Contact forces on a line: energy bounds for ABC with masses 1 : 6 : 3

Particles on a continuous line, at zero total momentum, have H = Σpᵢ²/2mᵢ − Σgᵢⱼ δ(xᵢ − xⱼ), with ħ = 1, masses m_A = 1, m_B = 6 and m_C = 3, and couplings g_AC = 1, g_BC = 1 and g_AB = 1, 2 or 5. Bound the bottom E of the spectrum of ABC, and test its stability.

Bounds given as decimals are rounded outwards (lower ones down, upper ones up), and decimal values of ε down. Percentages come from the printed numbers.

Pairs. If the kinetic energy is shared out as Σaᵢⱼpᵢⱼ², with pᵢⱼ conjugate to xᵢ − xⱼ, each attractive pair contributes at least −g²/4a. With μ the reduced mass, the naive a = 1/(4μ) drops the pairs' overall motion, and Hall and Post's a = (mᵢ + mⱼ)/(2μΣm) does not. Their optimized version also mixes spectators' momenta into each pᵢⱼ (particles are numbered alphabetically). Percentages are gaps to the best upper bound, relative to its size.
For g_AB = 1, the attractive pairs AB, AC and BC get a = (7/24, 1/3, 1/8) and E ≥ −6/7 − 3/4 − 2 = −101/28 (54%), or a = (49/120, 4/15, 9/40) and E ≥ −30/49 − 15/16 − 10/9 ≥ −2.661 (14%). With p₁₂ = (p₁ − p₂)/2 − (1/3)p₃, p₁₃ = (p₁ − p₃)/2 − (7/26)p₂ and p₂₃ = (p₂ − p₃)/2 + (1/10)p₁, the shares can be a = (0.34056, 0.35028, 0.22188), rounded down, and E ≥ −2.575 (9.9%).
For g_AB = 2, the attractive pairs AB, AC and BC get a = (7/24, 1/3, 1/8) and E ≥ −24/7 − 3/4 − 2 = −173/28 (56%), or a = (49/120, 4/15, 9/40) and E ≥ −120/49 − 15/16 − 10/9 ≥ −4.498 (13%). With p₁₂ = (p₁ − p₂)/2 − (3/10)p₃, p₁₃ = (p₁ − p₃)/2 − (3/26)p₂ and p₂₃ = (p₂ − p₃)/2 + (3/14)p₁, the shares can be a = (0.4648, 0.2715, 0.1912), rounded down, and E ≥ −4.380 (10%).
For g_AB = 5, the attractive pairs AB, AC and BC get a = (7/24, 1/3, 1/8) and E ≥ −150/7 − 3/4 − 2 = −677/28 (78%), or a = (49/120, 4/15, 9/40) and E ≥ −750/49 − 15/16 − 10/9 ≥ −17.36 (28%). With p₁₂ = (p₁ − p₂)/2 − (5/16)p₃, p₁₃ = (p₁ − p₃)/2 + (7/40)p₂ and p₂₃ = (p₂ − p₃)/2 + (2/5)p₁, the shares can be a = (0.5637, 0.1712, 0.1521), rounded down, and E ≥ −14.20 (4.7%).

Orderings. Cut space into the orderings of the particles, and split each contact's g into shares y and y′ for the two orderings that meet there. In one ordering, give the particles numbers u that step up by y from left to right. Completing the squares |∂ᵢΨ + 2mᵢuᵢΨ|², with Σmu shifted to 0, absorbs those shares and leaves the energy ε = −2[Σmu² − (Σmu)²/Σm], so E ≥ min ε. One choice is y = g/2. Another is Barta's, 2mᵢuᵢ = −∂ᵢ ln ψ for ψ = exp(−Σκᵢⱼ|xᵢ − xⱼ|) with κ = μg, and then ε is ψ's local energy. Mirror images are counted together.
For g_AB = 1, κ = 6/7 (AB), 3/4 (AC) and 2 (BC).
ordering | ε for y = g/2 | 2mu from ψ | its ε
ABC | −9/5 | −45/28, −8/7, 11/4 | −149/56
ACB | −9/4 | −45/28, −5/4, 20/7 | −125/56
BAC | −81/20 | −20/7, 3/28, 11/4 | −109/56
Halving is limited by BAC, where u = (0, 1/2, 1) and E ≥ −2[13/4 − (7/2)²/10] = −81/20 (73%). Barta's choice is limited by ABC, and gives E ≥ −149/56 (14%).
For g_AB = 2, κ = 12/7 (AB), 3/4 (AC) and 2 (BC).
ordering | ε for y = g/2 | 2mu from ψ | its ε
ABC | −69/20 | −69/28, −2/7, 11/4 | −241/56
ACB | −9/4 | −69/28, −5/4, 26/7 | −249/56
BAC | −189/20 | −26/7, 27/28, 11/4 | −23/8
Halving is limited by BAC, where u = (0, 1, 3/2) and E ≥ −2[31/4 − (11/2)²/10] = −189/20 (138%). Barta's choice is limited by ACB, and gives E ≥ −249/56 (12%).
For g_AB = 5, κ = 30/7 (AB), 3/4 (AC) and 2 (BC).
ordering | ε for y = g/2 | 2mu from ψ | its ε
ABC | −69/5 | −141/28, 16/7, 11/4 | −115/8
ACB | −9/4 | −141/28, −5/4, 44/7 | −909/56
BAC | −801/20 | −44/7, 99/28, 11/4 | −605/56
Halving is limited by BAC, where u = (0, 5/2, 3) and E ≥ −2[133/4 − (23/2)²/10] = −801/20 (195%). Barta's choice is limited by ACB, and gives E ≥ −909/56 (20%).

Best shares. Maximizing min ε, with y + y′ ≥ g at each contact, is a convex problem, whose solution is rounded here. The last column compares its multipliers with the orderings' probabilities in the best one-term trial state, each rounded so that they add up to 1. For g_AB = 1:
ordering | y | ε | probability
ABC | 0.654, 0.526 | −2.345 | 0.426 / 0.403
ACB | 0.582, 0.474 | −2.351 | 0.373 / 0.375
BAC | 0.346, 0.418 | −2.350 | 0.201 / 0.222
So E ≥ −2.351, and with six decimals in y, E ≥ −2.3479 (0.18%, 0.05 s).
For g_AB = 2:
ordering | y | ε | probability
ABC | 1.128, 0.495 | −3.990 | 0.434 / 0.417
ACB | 0.947, 0.505 | −3.987 | 0.335 / 0.319
BAC | 0.872, 0.053 | −3.995 | 0.231 / 0.264
So E ≥ −3.995, and with six decimals in y, E ≥ −3.990 (0.45%, 0.01 s).
For g_AB = 5:
ordering | y | ε | probability
ABC | 2.58, 0.36 | −13.65 | 0.456 / 0.453
ACB | 2.15, 0.64 | −13.59 | 0.247 / 0.216
BAC | 2.42, −1.15 | −13.63 | 0.297 / 0.331
So E ≥ −13.65, and with six decimals in y, E ≥ −13.624 (0.49%, 0.02 s).

Upper bounds. The state exp(−Σ c × gap between neighbours) is continuous if each rate c depends only on the two groups that the gap separates, and an ordering then has weight Π1/c, as does its mirror image.
For g_AB = 1, ψ has c = 45/28 (A|BC), 20/7 (B|AC) and 11/4 (C|AB), and the weighted mean of its ε gives E ≤ −2.338. Rates (1.6, 2.9, 2.7) give −2.3397, and a sum of six such terms gives −2.3436 (0.8 s).
For g_AB = 2, ψ has c = 69/28 (A|BC), 26/7 (B|AC) and 11/4 (C|AB), and the weighted mean of its ε gives E ≤ −3.953. Rates (2.4, 3.8, 2.9) give −3.964, and a sum of six such terms gives −3.972 (1 s).
For g_AB = 5, ψ has c = 141/28 (A|BC), 44/7 (B|AC) and 11/4 (C|AB), and the weighted mean of its ε gives E ≤ −13.45. Rates (4.9, 6.7, 3.2) give −13.529, and a sum of six such terms gives −13.558 (1.2 s).

Result. The same method bounds the fragments, whose energies are the break-up thresholds. For g_AB = 1, −2.3479 ≤ E ≤ −2.3436. The thresholds obey E(BC) ≥ −1, E(AB) ≥ −3/7 and E(AC) ≥ −3/8, so ABC is stable by at least 1.3. For g_AB = 2, −3.990 ≤ E ≤ −3.972. The thresholds obey E(AB) ≥ −12/7, E(BC) ≥ −1 and E(AC) ≥ −3/8, so ABC is stable by at least 2.2. For g_AB = 5, −13.624 ≤ E ≤ −13.558. The thresholds obey E(AB) ≥ −75/7, E(BC) ≥ −1 and E(AC) ≥ −3/8, so ABC is stable by at least 2.8.